The first gap of the optical superlattice −1.5 cos 2x + 2 cos 4x + 2 cos 6x

An atom on the infinite line has H = −d²/dx² + V with V = −1.5 cos 2x + 2 cos 4x + 2 cos 6x, of period π, in recoil units. Bound the gap between bands 1 and 2.

Bounds are rounded outwards (lower ones down, upper ones up). Percentages, and bounds on the gap for this V, come from the printed numbers.

V is even, so by Floquet theory gap n lies between the levels aₙ and bₙ that grow out of cos nx and sin nx. Here they are a₁ and b₁, of antiperiod π. Subdividing the period proves V ≥ v = −3.86, against −5.5 from the amplitudes alone.

a₁ is the lowest level among cos x, cos 3x, cos 5x, …, where
V cos x = −0.75 cos x + 0.25 cos 3x + 2 cos 5x + cos 7x
V cos 3x = 0.25 cos x + cos 3x − 0.75 cos 5x + cos 7x + cos 9x
V cos 5x = 2 cos x − 0.75 cos 3x − 0.75 cos 7x + cos 9x + cos 11x
Twice the mean of f(H − E)g, for f and g up to cos 5x, is the matrix

  [0.25 − E, 0.25, 2]
  [0.25, 10 − E, −0.75]
  [2, −0.75, 25 − E]

At E = 0.08 its pivots in Gaussian elimination (exact in sign) are 0.170, 9.55 and −0.0357. As one is negative, min–max gives a₁ < 0.08. On the omitted waves H − E ≥ q² + v − E, where q ≥ 7 is the wave number. So the Schur complement is at least the matrix minus Σ uuᵀ/(q² + v − E), with u each wave's column of couplings. For the lower bound take E = 0.056:

omitted | u | denominator
cos 7x | (1, 1, −0.75) | 49 − 3.86 − 0.056 = 45.084
cos 9x | (0, 1, 1) | 81 − 3.86 − 0.056 = 77.084
cos 11x | (0, 0, 1) | 121 − 3.86 − 0.056 = 117.084

The entries that change are
(1, 1): 0.194 − 1/45.084 ≈ 0.17182
(1, 2): 0.25 − 1/45.084 ≈ 0.22782
(1, 3): 2 + 0.75/45.084 ≈ 2.01664
(2, 2): 9.944 − 1/45.084 − 1/77.084 ≈ 9.90885
(2, 3): −0.75 + 0.75/45.084 − 1/77.084 ≈ −0.74634
(3, 3): 24.944 − 0.5625/45.084 − 1/77.084 − 1/117.084 ≈ 24.91001

The pivots become 0.172, 9.61 and 0.0231. As none is negative, a₁ ≥ 0.056.

b₁ is the lowest level among sin x, sin 3x, sin 5x, …, where
V sin x = 0.75 sin x − 1.75 sin 3x + sin 7x
V sin 3x = −1.75 sin x − sin 3x − 0.75 sin 5x + sin 7x + sin 9x
V sin 5x = −0.75 sin 3x − 0.75 sin 7x + sin 9x + sin 11x
Up to sin 5x the matrix is

  [1.75 − E, −1.75, 0]
  [−1.75, 8 − E, −0.75]
  [0, −0.75, 25 − E]

At E = 1.292 its pivots are 0.458, 0.0213 and −2.68. As one is negative, b₁ < 1.292. For the lower bound take E = 1.257:

omitted | u | denominator
sin 7x | (1, 1, −0.75) | 49 − 3.86 − 1.257 = 43.883
sin 9x | (0, 1, 1) | 81 − 3.86 − 1.257 = 75.883
sin 11x | (0, 0, 1) | 121 − 3.86 − 1.257 = 115.883

The entries that change are
(1, 1): 0.493 − 1/43.883 ≈ 0.470212
(1, 2): −1.75 − 1/43.883 ≈ −1.772788
(1, 3): 0 + 0.75/43.883 ≈ 0.017091
(2, 2): 6.743 − 1/43.883 − 1/75.883 ≈ 6.707034
(2, 3): −0.75 + 0.75/43.883 − 1/75.883 ≈ −0.746087
(3, 3): 23.743 − 0.5625/43.883 − 1/75.883 − 1/115.883 ≈ 23.708374

The pivots become 0.470, 0.0233 and 3.76. As none is negative, b₁ ≥ 1.257.

So 1.177 ≤ b₁ − a₁ ≤ 1.236. With other numbers of waves in each sector:

waves | a₁ | b₁ | uncertainty/gap | time
1 | [0.02, 0.26] | [0.98, 1.76] | 85% | 2 ms
2 | [0.02, 0.25] | [1.256, 1.294] | 22% | 2 ms
3 | [0.056, 0.080] | [1.257, 1.292] | 4.9% | 2 ms
4 | [0.05800, 0.05822] | [1.2598, 1.2609] | 0.11% | 2 ms
5 | [0.058013, 0.058107] | [1.2598770, 1.2598843] | 0.0084% | 3 ms
6 | [0.0580159, 0.0580185] | [1.2598770, 1.2598823] | 0.00066% | 2 ms

The gap therefore lies in [1.2018585, 1.2018664]. Against b₁ ≈ 1.25988, the upper bound from three waves, 1.29185, is 0.03197 too high and the lower one, 1.25724, is 0.00264 too low. Using the smallest denominator throughout would leave it 0.00331 too low. Aronszajn's projection of V − v on the same waves leaves it 0.00171 too low.

A band's Wannier function is centred on x = 0 if its two edges have the same parity, and on π/2 otherwise (Kohn, Zak). Certified with up to 24 waves, and rounded outwards:

band | bottom | top | centre
1 | a₀ ≥ −0.42 | a₁ ≤ 0.06 | 0
2 | b₁ ≥ 1.25 | b₂ ≤ 2.73 | 0
3 | a₂ ≥ 5.18 | b₃ ≤ 8.40 | π/2

Changing one amplitude:

amplitude of cos 6x | a₁ − b₁
−2 | [−1.03, −1.02]
0 | [−1.13, −1.12]
1 | [−1.17, −1.16]
2 | [−1.21, −1.20]
4 | [−1.27, −1.26]
6 | [−1.31, −1.30]